The hyperfine ground state of an organic radical with 17 nuclei

A spin 1/2, S₁, has H = Σ A S₁·I (model values, MHz) with 1 × ¹H (I = 1/2, A = 60), 6 × ²H (I = 1, A = 24), 6 × ¹H (I = 1/2, A = 20), 2 × ¹H (I = 1/2, A = −8) and 2 × ¹H (I = 1/2, A = −40). Bound the lowest energy E₀.

Bounds are rounded outwards (lower ones down, upper ones up), term by term in the sums for δ and for the coupled state. Errors come from the printed bounds.

E₀ is at least the sum of the minima of H's parts, and for spins a ≤ b a dot product lies between −a(b+1) and ab. Nucleus by nucleus, E₀ ≥ −60×(1/2)×(1/2 + 1) − 6×24×(1/2)×(1 + 1) − 6×20×(1/2)×(1/2 + 1) − 2×8×(1/2)×(1/2) − 2×40×(1/2)×(1/2) = −303.

Call the groups' total spins S₂ to S₆. A star of bonds has no sign problem, so by Perron–Frobenius the ground state has each at its largest size, K = 1/2 for S₂, 6×1 = 6 for S₃, 6×1/2 = 3 for S₄, 2×1/2 = 1 for S₅ and 2×1/2 = 1 for S₆. Lieb–Mattis gives its total spin, S = |1/2 + 6 + 3 − 1 − 1 − 1/2| = 7. The collinear state gives E₀ ≤ −(1/2)×(60×1/2 + 24×6 + 20×3 + 8×1 + 40×1) = −141, and group by group E₀ ≥ −60×(1/2)×(1/2 + 1) − 24×(1/2)×(6 + 1) − 20×(1/2)×(3 + 1) − 8×(1/2)×1 − 40×(1/2)×1 = −193.

Slice the couplings into nested layers, each with one coupling to a sum of spins S(…):
  36 S₁·S₂ ≥ −36×(1/2)×(1/2 + 1) = −27
  4 S₁·S(2,3) ≥ −4×(1/2)×(13/2 + 1) = −15
  20 S₁·S(2,3,4) ≥ −20×(1/2)×(19/2 + 1) = −105
  −8 S₁·S₅ ≥ −8×(1/2)×1 = −4
  −40 S₁·S₆ ≥ −40×(1/2)×1 = −20
So E₀ ≥ −171.

The negative couplings give at least −24, and the positive ones can be treated better. For spin 1/2 and A > 0 the ground state has every group up and the central spin down, mixed with single flip-flops. Its energy is −ΣAK/2 − δ, where the secular equation reads δ = Σ A²K/(2ΣAK + 2δ − A). Here 2ΣAK = 468 and A²K = 60²×1/2 = 1800, 24²×6 = 3456, 20²×3 = 1200. The right side falls with δ, so upper and lower bounds alternate, starting from half the largest A:
  δ ≤ 30 gives δ ≥ 1800/468 + 3456/504 + 1200/508 ≥ 3.84 + 6.85 + 2.36 = 13.05
  δ ≥ 13.05 gives δ ≤ 1800/434.1 + 3456/470.1 + 1200/474.1 ≤ 4.15 + 7.36 + 2.54 = 14.05
  δ ≤ 14.05 gives δ ≥ 1800/436.1 + 3456/472.1 + 1200/476.1 ≥ 4.127 + 7.32 + 2.52 = 13.967
  δ ≥ 13.967 gives δ ≤ 1800/435.934 + 3456/471.934 + 1200/475.934 ≤ 4.13 + 7.324 + 2.522 = 13.976
So E₀ ≥ −24 − (468/4 + 13.976) = −154.976.

From above, couple spins of sizes a and b to c (a ⊗ b → c), step by step. In a coupled state Sᵢ acts as gᵢS(X) (projection theorem), with g = 1 at first. Joining X to Y adds the energy G times the product S(X)·S(Y), where G = Σ A gᵢgⱼ over the bonds between them:
  Align S(1,6) to 3/2: g = 1/3 for spin 1/2 and 2/3 for spin 1, inner bonds −40×0.5 = −20.
  Align S(3,4) to 9: g = 1/3 for spin 3 and 2/3 for spin 6.
  S(3,4) with S₅, 9 ⊗ 1 → 8: product (72 − 90 − 2)/2 = −10, G = 0, energy 0; g scales by (90 − 10)/72 = 10/9 and −1/9.
  S₂ with S(3,4,5), 1/2 ⊗ 8 → 17/2: product (80.75 − 0.75 − 72)/2 = 4, G = 0, energy 0; g scales by (0.75 + 4)/80.75 = 1/17 and 16/17.
  S(1,6) with S(2,3,4,5), 3/2 ⊗ 17/2 → 7: product (56 − 3.75 − 80.75)/2 = −14.25, G = 60×(1/17)×(1/3) + 24×(1/3)×(320/459) + 20×(1/3)×(160/459) − 8×(−16/153)×(1/3) > 9.3565, energy < −133.33.
So E₀ ≤ −20 − 133.33 = −153.33, with S = 7.

Diagonalizing 108 states certifies −154.75 ≤ E₀ ≤ −154.74 MHz. Measured from the upper end, and relative to the 13.74 that it gains below the collinear state, the errors are 1079% for nuclei, 278% for groups, 118% for layers, 1.7% for δ and 10% for the coupled state. At total Sᶻ = 7, ⟨Sᶻ⟩ ≈ −0.432 for S₁, 0.462 for S₂, 5.802 for S₃, 2.916 for S₄, −0.875 for S₅ and −0.873 for S₆.